Ising model on the triangular lattice, with J₁, J₂, W and h

The infinite triangular lattice consists of the integer points (x, y), with metric R² = x² + xy + y². Each site has a spin σ = ±1, and H = Σ J σᵢσⱼ + Σ W σᵢσⱼσₖ − Σ h σᵢ, counting each pair once, with couplings labelled by symmetry class. W acts on every image of the straight row (0,0), (1,0), (2,0) (3 per site).

class | R² | example | pairs per site
1 | 1 | (0,0) to (1,0) | 3
2 | 3 | (0,0) to (1,1) | 3

Bound the ground-state energy per site, E₀, for (J₁, J₂, W, h) = (4, 1, −1, 25), (5, 2, 1, 49), (3, 1, 1, 23), (3, 1, −1, 5) and (8, 7, 3, 22).

With spatial averages M = ⟨σ⟩, C = ⟨σᵢσⱼ⟩ and T = ⟨σᵢσⱼσₖ⟩, the energy per site is E = 3J₁C₁ + 3J₂C₂ + 3WT − hM. An inequality that holds in every state of a small cluster can be averaged over all the cluster's symmetry images. That makes it a linear constraint on these moments in any configuration, periodic or not. Below, a, b, c, … are the values on a cluster's sites, in order, and brackets give the classes of their pairs. Each step adds a constraint that the last optimum violates, and minimizes E again. The steps were picked from a wider search, with the final certificate known.

For (4, 1, −1, 25), E = −25M + 12C₁ + 3C₂ − 3T. Term by term, E ≥ −43 at the moments (M, C₁, C₂, T) = (1, −1, −1, 1).
On the pair a (0,0), b (1,0) [in class 1], L₁ = ⟨(1−a)(1−b)⟩ = 1 − 2M + C₁ ≥ 0. It was −2 at the last optimum; now linear programming gives E ≥ −19 at (1, 1, −1, 1).
On (0,0), (1,1) [in class 2], L₂ = ⟨(1−a)(1−b)⟩ = 1 − 2M + C₂ ≥ 0. It was −2; now E ≥ −18 at (0, −1, −1, 1).
On the equilateral triangle a (2,0), b (0,1), c (1,2) [all pairs in class 2], ⟨(a+b+c)²⟩ = 3 + 6C₂ ≥ 1, as the sum is odd, so L₃ = 1 + 3C₂ ≥ 0. It was −2; now E ≥ −49/3 at (1/3, −1/3, −1/3, 1).
On (0,0), (1,0), (2,0), add these lines, whose means follow the arrows:
  −(a + c) → −2M
  ab + bc → 2C₁
  −2abc → −2T
Over 2³ states the least sum is −2, so L₄ = 1 − M + C₁ − T ≥ 0. It was −2/3; now E ≥ −43/3 at (1/3, −1/3, −1/3, 1/3).
On the rhombus a (0,0), b (1,0), c (0,1), d (1,1) [ab, ac, bc, bd, cd in class 1; ad in 2], ⟨(a+b+c+d−1)²⟩ = 5 − 8M + 10C₁ + 2C₂ ≥ 1, so L₅ = 2 − 4M + 5C₁ + C₂ ≥ 0. It was −4/3; now E ≥ −14 at (1/2, 0, 0, 1/2).
The certificate is E + 14 = (31/4)L₁ + (11/4)L₂ + 3L₄ + (1/4)L₅, in which no term is negative. From above, a search of periodic cells suggests σ = −1 only at (0,0), with periods (2,0), (0,2) (4-site 2×2 cell). Per cell 6 of 12 and 6 of 12 pairs are antiparallel, which matches the optimum, so E₀ = −14.
Relative to the ordering energy (a uniformly random configuration’s energy minus this one’s), 14, the gap went 207%, 36%, 29%, 17%, 2.4%, 0, and dropping one constraint reopens it to 44% (L₁), 21% (L₂), 11% (L₄) or 2.4% (L₅). As T = 1/2 + (3/8)L₁ − (1/8)L₂ − L₄ + (1/8)L₅, any configuration within ε of E₀ has 1/2 − (1/3)ε ≤ T ≤ 1/2 + (1/2)ε.

For (5, 2, 1, 49), E = −49M + 15C₁ + 6C₂ + 3T. With L₁ to L₅, E ≥ −31 at (1, 1, 1, −1).
On the sites of L₄, add:
  −(a + c) → −2M
  −(ab + bc) → −2C₁
  2abc → 2T
Over 2³ states the least sum is −2, so L₆ = 1 − M − C₁ + T ≥ 0. It was −2; now E ≥ −26 at (1/2, 0, 0, −1/2).
On a (0,−1), b (−1,0), c (0,0), d (1,0), e (0,1), add:
  −3(a + b + d + e) − 4c → −16M
  2(ab + de) + ac + bc + cd + ce → 8C₁
  2(ad + be) → 4C₂
  2(ace + bcd) → 4T
Over 2⁵ states the least sum is −8, so L₇ = 2 − 4M + 2C₁ + C₂ + T ≥ 0. It was −1/2; now E ≥ −129/5 at (3/5, 1/5, 1/5, −1/5).
On a (0,0), b (1,0), c (2,0), d (0,1), e (1,1), f (0,2), add:
  −4(a + c + f) − 6(b + d + e) → −30M
  2(bd + be + de) + ab + ad + bc + ce + df + ef → 12C₁
  2(ae + bf + cd) → 6C₂
  2(abc + adf + cef) → 6T
Over 2⁶ states the least sum is −14, so L₈ = 7 − 15M + 6C₁ + 3C₂ + 3T ≥ 0. It was −4/5; now E ≥ −77/3 at (2/3, 1/3, 1/3, 0).
On the centred hexagon a (1,0), b (2,0), c (0,1), d (1,1), e (2,1), f (0,2), g (1,2), add:
  −7(a + b + c + e + f + g) − 8d → −50M
  2(ab + ac + be + cf + eg + fg) + ad + bd + cd + de + df + dg → 18C₁
  2(ae + af + bc + bg + cg + ef) → 12C₂
  2(adg + bdf + cde) → 6T
Over 2⁷ states the least sum is −22, so L₉ = 11 − 25M + 9C₁ + 6C₂ + 3T ≥ 0. It was −2/3; now E ≥ −179/7 at (5/7, 3/7, 3/7, 1/7).
The certificate is E + 179/7 = (114/7)L₁ + (36/7)L₂ + (18/7)L₆ + (1/7)L₉. Take σ = −1 only where 2x − y ≡ 0 mod 7 (7-site √7×√7 cell). Per cell 6 of 21 and 6 of 21 pairs are antiparallel, which matches the optimum, so E₀ = −179/7.
Relative to the ordering energy, 179/7, the gap went 21%, 1.7%, 0.89%, 0.37%, 0, and dropping one constraint reopens it to 21% (L₁), 13% (L₂), 13% (L₆) or 0.37% (L₉). For general couplings the multipliers are (6h − 15J₁ − 36J₂ − 33W)/7 on L₁, (3J₂ + 3h − 18J₁ − 27W)/7 on L₂, (15W + 3h − 18J₁ − 18J₂)/14 on L₆ and (6J₁ + 6J₂ + 9W − h)/14 on L₉. Varying J₂ alone, the proof holds for 5/3 ≤ J₂ ≤ 4. Below 5/3 the structure is beaten by σ = +1 everywhere, with moments (1, 1, 1, 1). Above 4 it is beaten by σ = −1 only at (0,0), with periods (2,0), (0,2) (4-site 2×2 cell), with moments (1/2, 0, 0, 1/2).

For (3, 1, 1, 23), E = −23M + 9C₁ + 3C₂ + 3T. With L₁ to L₉, E ≥ −56/5 at (3/5, 1/5, 7/15, −1/5).
The certificate is E + 56/5 = (21/5)L₁ + (3/5)L₆ + (3/5)L₈ + (1/5)L₉. Take σ = −1 only where x − y ≡ 0 mod 5 (5-site cell). Per cell 6 of 15 and 4 of 15 pairs are antiparallel, which matches the optimum, so E₀ = −56/5.
Relative to the ordering energy, 56/5, dropping one constraint reopens the gap to 13% (L₁), 7.1% (L₆), 2.7% (L₈) or 1.2% (L₉). The simpler choice of σ = −1 only where x − y ≡ 0 mod 3 (3-site √3×√3 cell) has moments (1/3, −1/3, 1, −1), so the certificate's nonzero term is L₉ = 8/3, and it lies (1/5)·(8/3) = 8/15 above the lower bound.

For (3, 1, −1, 5), E = −5M + 9C₁ + 3C₂ − 3T. With L₁ to L₉, E ≥ −25/3 at (−5/6, −1, −1/3, 5/6).
On (0,0), (1,0), (0,1) [all pairs in class 1], (a+b+c)² ≥ 1 gives L₁₀ = 1 + 3C₁ ≥ 0. It was −2; now E ≥ −6 at (0, −1/3, −1/3, 2/3).
On a (1,−1), b (2,−1), c (0,0), d (1,0), e (2,0), f (3,0), g (0,1), k (1,1), l (2,1), m (0,2), o (1,2), add:
  −(c + f + l + m + o) − 2(a + b + k) − 3(d + e + g) → −20M
  4(de + dg + dk + ek) + 2(ad + bd + be + el + gk + kl) + cd + cg + ef + fl + gm + km + ko + lo → 36C₁
  2(ae + ag + bk + eg) + ck + dm + eo + fk → 12C₂
  −(cde + cgm + def + dko + ekm + flo) − 2(bdg + bel + gkl) → −12T
Over 2¹¹ states the least sum is −16, so L₁₁ = 4 − 5M + 9C₁ + 3C₂ − 3T ≥ 0. It was −2; now E ≥ −4 at (1/2, 0, 0, 1/2).
The certificate is E + 4 = L₁₁. Take σ = −1 only where y ≡ 0 mod 2 (2-site cell). Per cell 4 of 6 and 4 of 6 pairs are antiparallel, and the moments are (0, −1/3, −1/3, 0), so E₀ = −4.
Relative to the ordering energy, 4, the gap went 108%, 50%, 0, and dropping one constraint reopens it to 50% (L₁₁). The simpler choice of σ = +1 everywhere has moments (1, 1, 1, 1), so the certificate's nonzero term is L₁₁ = 8, and it lies 8 above the lower bound.

For (8, 7, 3, 22), E = −22M + 24C₁ + 21C₂ + 9T. With L₁ to L₁₁, E ≥ −24 at (0, −1/3, −1/3, −1).
On the sites of L₄, add:
  a + c → 2M
  ab + bc → 2C₁
  2abc → 2T
Over 2³ states the least sum is −2, so L₁₂ = 1 + M + C₁ + T ≥ 0. It was −1/3; now E ≥ −1418/63 at (5/63, −17/63, −1/3, −17/21).
On the centred triangle a (1,−1), b (−1,0), c (0,0), d (0,1) [ac, bc, cd in 1; ab, ad, bd in 2], ⟨(a+b+c+d−1)²⟩ = 5 − 8M + 6C₁ + 6C₂ ≥ 1, so L₁₃ = 2 − 4M + 3C₁ + 3C₂ ≥ 0. It was −8/63; now E ≥ −22 at (1/11, −7/33, −1/3, −29/33).
On a (2,−1), b (0,0), c (1,0), d (2,0), e (3,0), f (0,1), g (1,1), k (2,1), l (−1,2), m (0,2), o (1,2), p (2,2), r (0,3), add:
  −7(a + b + e + l + p + r) − 8(c + d + f + k + m + o) − 12g → −102M
  8(cg + dg + fg + gk + gm + go) + 7(ac + ad + bc + bf + de + ek + fl + kp + lm + mr + op + or) + 6(cd + cf + dk + fm + ko + mo) → 168C₁
  7(ab + ae + ag + bg + bl + eg + ep + gl + gp + gr + lr + pr) + 2(ck + cm + df + do + fo + km) → 96C₂
  12(cgo + dgm + fgk) + 7(acf + adk + bcd + bfm + cde + cfl + dkp + eko + fmr + kor + lmo + mop) → 120T
Over 2¹³ states the least sum is −114, so L₁₄ = 19 − 17M + 28C₁ + 16C₂ + 20T ≥ 0. It was −376/33; now E ≥ −339/20 at (0, −1/3, −1/3, −13/60).
On a (0,−2), b (2,−2), c (0,−1), d (1,−1), e (−2,0), f (−1,0), g (0,0), k (1,0), l (2,0), m (−1,1), o (0,1), p (−2,2), r (0,2), add:
  −2(a + b + e + l + p + r) − 4g − 5(c + d + f + k + m + o) → −46M
  4(cd + cf + dk + fm + ko + mo) + 2(ac + bd + ef + kl + mp + or) + cg + dg + fg + gk + gm + go → 42C₁
  3(ck + cm + df + do + fo + km) + 2(ad + af + bc + bk + ce + dl + em + fp + kr + lo + mr + op) → 42C₂
  2(cgo + dgm + fgk) → 6T
Over 2¹³ states the least sum is −28, so L₁₅ = 14 − 23M + 21C₁ + 21C₂ + 3T ≥ 0. It was −13/20; now E ≥ −50/3 at (1/3, 1/9, −1/3, −5/9).
The certificate is E + 50/3 = (7/13)L₃ + (53/39)L₁₃ + (5/13)L₁₄ + (17/39)L₁₅. Take σ = −1 only where y ≡ 0 mod 3 (3-site cell). Per cell 4 of 9 and 6 of 9 pairs are antiparallel, which matches the optimum, so E₀ = −50/3.
Relative to the ordering energy, 50/3, the gap went 44%, 35%, 32%, 1.7%, 0, and dropping one constraint reopens it to 3.6% (L₃), 21% (L₁₄) or 1.7% (L₁₅). Dropping just L₁₃ costs nothing. As T = −5/9 + (20/39)L₃ + (287/117)L₁₃ + (5/39)L₁₄ − (61/117)L₁₅, any configuration within ε of E₀ has −5/9 − (61/51)ε ≤ T ≤ −5/9 + (287/159)ε.

The searches whose results were kept took 2 s.